28 particles with the Gaussian core exp(−4r²) in a periodic 3D cell

28 identical classical particles lie in a periodic cell of volume 28, which is the primitive cell of an fcc lattice. They and their images interact by v(r) = exp(−4r²). Enclose e₀, the least value of the energy per particle e.

Bounds are rounded outwards (lower ones down, upper ones up). Gaps come from the printed bounds.

The edges are 3.408, 3.408, 3.408, and the wave exp(2πik·x) with indices (n₁ n₂ n₃) has k² = q/23.235, where q = 3n₁² + 3n₂² + 3n₃² − 2n₁n₂ − 2n₁n₃ − 2n₂n₃. Take Ewald's split v = s + w with s = v and w = 0, as this Gaussian is narrow, and let a hat denote the Fourier transform. Then e = b + ½ Σ s(r) + ½ Σ m ŵ(k). The first sum is over a particle's partners and images, averaged over particles, and the second over k ≠ 0, with m = |Σ exp(2πik·x)|²/784. The constant is b = [ŵ(0) − w(0)]/2 = 0. Both sums are nonnegative, so e₀ ≥ 0.

A Bravais lattice fits if its reciprocal basis has integer indices with determinant ±28. The best found are:
basis | q | first three r (partners) | ½ Σ s | e, at most
(1 −2 −2) (3 2 0) (3 0 2) | 27, 27, 27 | 1.061 (6), 1.193 (2), 1.265 (6) | 0.041554 | 0.04156
(3 1 0) (2 −1 2) (0 3 2) | 24, 27, 27 | 1.04 (4), 1.061 (2), 1.193 (2) | 0.044511 | 0.04452
(1 0 3) (2 −1 −1) (3 3 2) | 24, 24, 24 | 1.018 (6), 1.288 (6), 1.578 (6) | 0.0515 | 0.0515
(1 −2 0) (2 0 −2) (4 2 2) | 19, 32, 32 | 1.004 (4), 1.061 (2), 1.193 (2) | 0.0525 | 0.0525
The best of 304 numerical descents is lower by 0.00012. A particle's nearest partners average 4 at 1.06–1.07, 2 at 1.08, 2 at 1.16, 2 at 1.19 and 2 at 1.27, and its verified energy gives e₀ ≤ 0.04144.

Following Delsarte and Yudin, move a function g(x) = Σ g_k cos(2πk·x)/28 from the first sum to the second. Both stay nonnegative if g lies below s summed over images and g_k ≥ −ŵ(k), and the bound rises by [g₀ − g(0)]/2. Linear programs find g, and Taylor bounds on boxes prove the inequality. Gaps are relative to the 0.0414 between b and the upper bound. The relaxed (dual) optimum can give an unused wave an impossible m ≤ −0.002, and the first with k² < 5.5 is named.
q up to | waves | lower bound | gap | violated | seconds
8 | 26 | 0.0080 | 81% | m(2 2 1) = −0.067 | 0.3
16 | 64 | 0.0288 | 31% | m(3 2 2) = −0.046 | 0.4
27 | 168 | 0.03693 | 11% | m(4 3 1) = −0.15 | 0.7
56 | 458 | 0.03774 | 8.9% | m(5 4 2) = −0.12 | 2.4
84 | 868 | 0.03838 | 7.4% | m(6 6 5) = −0.0045 | 4.2
108 | 1242 | 0.03839 | 7.4% | m(7 5 2) = −0.083 | 6.1
So 0.03839 ≤ e₀ ≤ 0.04144.

Some waves of the best certificate, with m averaged over those related by symmetry (uncertified; 0 means zero within the solvers' tolerance):
indices | number | q | k | g_k | m, relaxed | m, trial
(1 1 1) | 8 | 3 | 0.359 | 0.169 | 0 | 0
(1 1 0) | 6 | 4 | 0.415 | 0.145 | 0 | 0
(2 1 1) | 12 | 8 | 0.587 | 0.0745 | 0 | 0
(2 2 1) | 24 | 11 | 0.688 | 0.0428 | 0 | 0
(2 2 2) | 8 | 12 | 0.719 | 0.0354 | 0 | 0
(2 2 0) | 6 | 16 | 0.830 | 0.0150 | 0 | 0
(3 2 2) | 24 | 19 | 0.904 | 0.00659 | 0 | 0.0027
(3 2 1) | 24 | 20 | 0.928 | 0.00479 | 0 | 0
(3 3 2) | 24 | 24 | 1.016 | 0.00069 | 0 | 0.0089
(3 3 1) | 24 | 27 | 1.078 | 0 | 0.18 | 0.23
(3 3 3) | 8 | 27 | 1.078 | 0 | 0.12 | 0
(4 2 2) | 12 | 32 | 1.174 | 0 | 0.39 | 0.46
(4 3 2) | 48 | 35 | 1.227 | 0 | 0.035 | 0.020
(3 3 0) | 6 | 36 | 1.245 | 6.8×10⁻⁵ | 0 | 0
(4 3 3) | 24 | 36 | 1.245 | 0 | 0.088 | 0
(4 3 1) | 24 | 40 | 1.312 | 0.00046 | 0 | 0
(5 4 4) | 24 | 59 | 1.594 | 0.00016 | 0 | 0.21
Over all waves, and from unrounded values, the trial's ½ Σ (ŵ + g_k) m is 30% of the gap, with 13% from (5 4 4), and its pairs' s − g is the rest.

The infinite fcc crystal has e = 0.03898. That lies within the enclosure, so no frustration is proved.